Exactly solvable pieces for the spin-3/2 Heisenberg model on the bilayer dice lattice, J = (1, 1/4, 2/3)

Spins 3/2 sit on the infinite bilayer dice lattice. Its 2D cell has six sites (A1, A2, B1 to B4), and B2(1,0) is B2 shifted by (1,0) cells. Each cell's 15 bonds form three symmetry classes:
class 1, J₁ = 1: A1–B2, A1–B2(1,0), A1–B2(0,1), A1–B3, A1–B3(−1,0), A1–B3(0,−1), A2–B1, A2–B1(1,0), A2–B1(0,1), A2–B4, A2–B4(−1,0), A2–B4(0,−1) (in a layer, making separate nets)
class 2, J₂ = 1/4: B1–B2, B3–B4 (rungs, making dimers)
class 3, J₃ = 2/3: A1–A2 (rungs, making dimers)
H = Σ J Sᵢ·Sⱼ counts each bond once, with ħ = 1. Bound the ground-state energy per site, e.

Decimal bounds are rounded outwards (lower ones down, upper ones up). Gaps and percentages come from the printed numbers.

Let cₖ be the mean of ⟨S·S⟩ over class k. The classes have 2, 1/3 and 1/6 bonds per site, so e = 2c₁ + (1/12)c₂ + (1/9)c₃. An operator inequality on a small piece, averaged over its symmetry copies, constrains c₁, c₂ and c₃ in any state. Minimizing e under such constraints gives a lower bound. A piece's sites are numbered as listed, and a sum of spins shares its letter with its quantum number.

Single bonds allow −15/4 ≤ c₁, c₂, c₃ ≤ 9/4, so e ≥ −395/48, with the optimum c = (−15/4, −15/4, −15/4).

Stars.
(a) On the four-arm star {B1, A2, B2, A2(−1,0), A2(0,−1)}, K = S₂+S₃+S₄+S₅ and T = S₁+K give S₁·K = (1/2)T(T+1) − (1/2)K(K+1) − 15/8, with minimum −21/2 at (K, T) = (6, 9/2) (next −9 at (5, 7/2), then −15/2 at (4, 5/2)). Its bonds 1–2, 1–4, 1–5 (class 1) and 1–3 (class 2) give 3c₁ + c₂ ≥ −21/2, which the last optimum's −15 violates.
(b) On the six-arm star {A1, B2, B3, B2(1,0), B2(0,1), B3(−1,0), B3(0,−1)}, K = S₂+…+S₇ and T = S₁+K give S₁·K = (1/2)T(T+1) − (1/2)K(K+1) − 15/8, with minimum −15 at (K, T) = (9, 15/2) (next −27/2 at (8, 13/2), then −12 at (7, 11/2)). Its six bonds of class 1 give 6c₁ ≥ −15, which the last optimum's −45/2 violates.
(c) On the seven-arm star {A1, A2, B2, B3, B2(1,0), B2(0,1), B3(−1,0), B3(0,−1)}, K = S₂+…+S₈ and T = S₁+K give S₁·K = (1/2)T(T+1) − (1/2)K(K+1) − 15/8, with minimum −69/4 at (K, T) = (21/2, 9) (next −63/4 at (19/2, 8), then −57/4 at (17/2, 7)). Its bonds 1–3, 1–4, 1–5, 1–6, 1–7, 1–8 (class 1) and 1–2 (class 3) give 6c₁ + c₃ ≥ −69/4, which the last optimum's −105/4 violates.
By (a), (b) and (c), e = (1/12)(3c₁ + c₂) + (13/72)(6c₁) + (1/9)(6c₁ + c₃) ≥ −7/8 − 65/24 − 23/12 = −11/2, now at c = (−5/2, −3, −9/4).

Complete multipartite pieces.
(d) On the square {A1, B1, A2, B2} (opposite corners first), K = S₁+S₂, L = S₃+S₄ and T = K+L give K·L = (1/2)T(T+1) − (1/2)L(L+1) − (1/2)K(K+1), with minimum −12 at (K, L, T) = (3, 3, 0) (next −11 at (3, 3, 1)). Its bonds 1–4, 2–3 (class 1), 2–4 (class 2) and 1–3 (class 3) give 2c₁ + c₂ + c₃ ≥ −12, which the last optimum's −41/4 satisfies.
They gain nothing, as c = (−5/2, −3, −9/4) still satisfies both inequalities kept for these pieces. The other is 4c₁ ≥ −12, from equal weights on the square {A1, A1(1,0), B3, B2(1,0)} (opposite corners first).

Trial states give upper bounds.
Put A2, B2 and B3 down and A1, B1 and B4 up in every cell. Then 12 of 12, 2 of 2 and 1 of 1 bonds are antiparallel, so c = (−9/4, −9/4, −9/4) and e ≤ −79/16 = −4.9375.
On each antiparallel bond of class 1, with i up and j down, now apply exp(−2iθ SˣᵢSʸⱼ), and write s = sin θ, u = cos θ. These gates commute, and a partner of spin S shortens a site's mean spin by u^(2S). Summing 2S over a site's partners gives m = 18 (A1, A2) and 9 (B1, B2, B3, B4). With g = uᵐ⁻¹, a gated bond's ⟨S·S⟩ is multiplied by gᵢgⱼ + s(gᵢ + gⱼ), and any other's by u^(2S) for each partner that its ends don't share:
  c₁ = −(9/4)u²⁵ − (9/4)su⁸ − (9/4)su¹⁷
  c₂ = −(9/4)u¹⁸
  c₃ = −(9/4)u³⁶
At s = 0.07, c ≈ (−2.4215, −2.1527, −2.0596) and e ≤ −5.2512.

Each row keeps the pieces above it, except in the last column. Gaps run from the exact fractions above to the −5.2512 of the gated state, relative to its magnitude.
pieces added | inequalities kept for these pieces (the strongest for each left side) | e ≥ | gap | e ≥ from these and single bonds
single bonds | 6 | −8.2292 | 57% | −8.2292
stars | 8 | −5.5000 | 4.7% | −5.5000
complete multipartite pieces | 2 | −5.5000 | 4.7% | −6.6042
The last column also rests on:
  for complete multipartite pieces, e = (1/36)c₃ + (1/12)(2c₁ + c₂ + c₃) + (11/24)(4c₁) ≥ −5/48 − 1 − 11/2 = −317/48
Of the inequalities kept in all rows together, five aren't printed above, as no bound in the table needs them.

So −5.5000 ≤ e ≤ −5.2512. The gated state leaves slack 1.0828 in (a), 0.4710 in (b) and 0.6614 in (c). Multiplied by 1/12, 13/72 and 1/9, that is 36%, 34% and 30% of the gap of 0.2488. With e ≤ −5.2512, single bonds and the lettered inequalities force −2.500 ≤ c₁ ≤ −2.270; −3.689 ≤ c₂ ≤ −0.014; −3.628 ≤ c₃ ≤ −0.010. Separable pairs have c₁ ≥ −9/4, so there are entangled bonds in class 1.

Varying J₃ alone needs no new inequality. The bound is then a broken line:
J₃ | optimal c | e ≥
0 to 7/4 | (−5/2, −3, −9/4) | −21/4 − (3/8)J₃
7/4 to 2 | (−9/4, −15/4, −15/4) | −77/16 − (5/8)J₃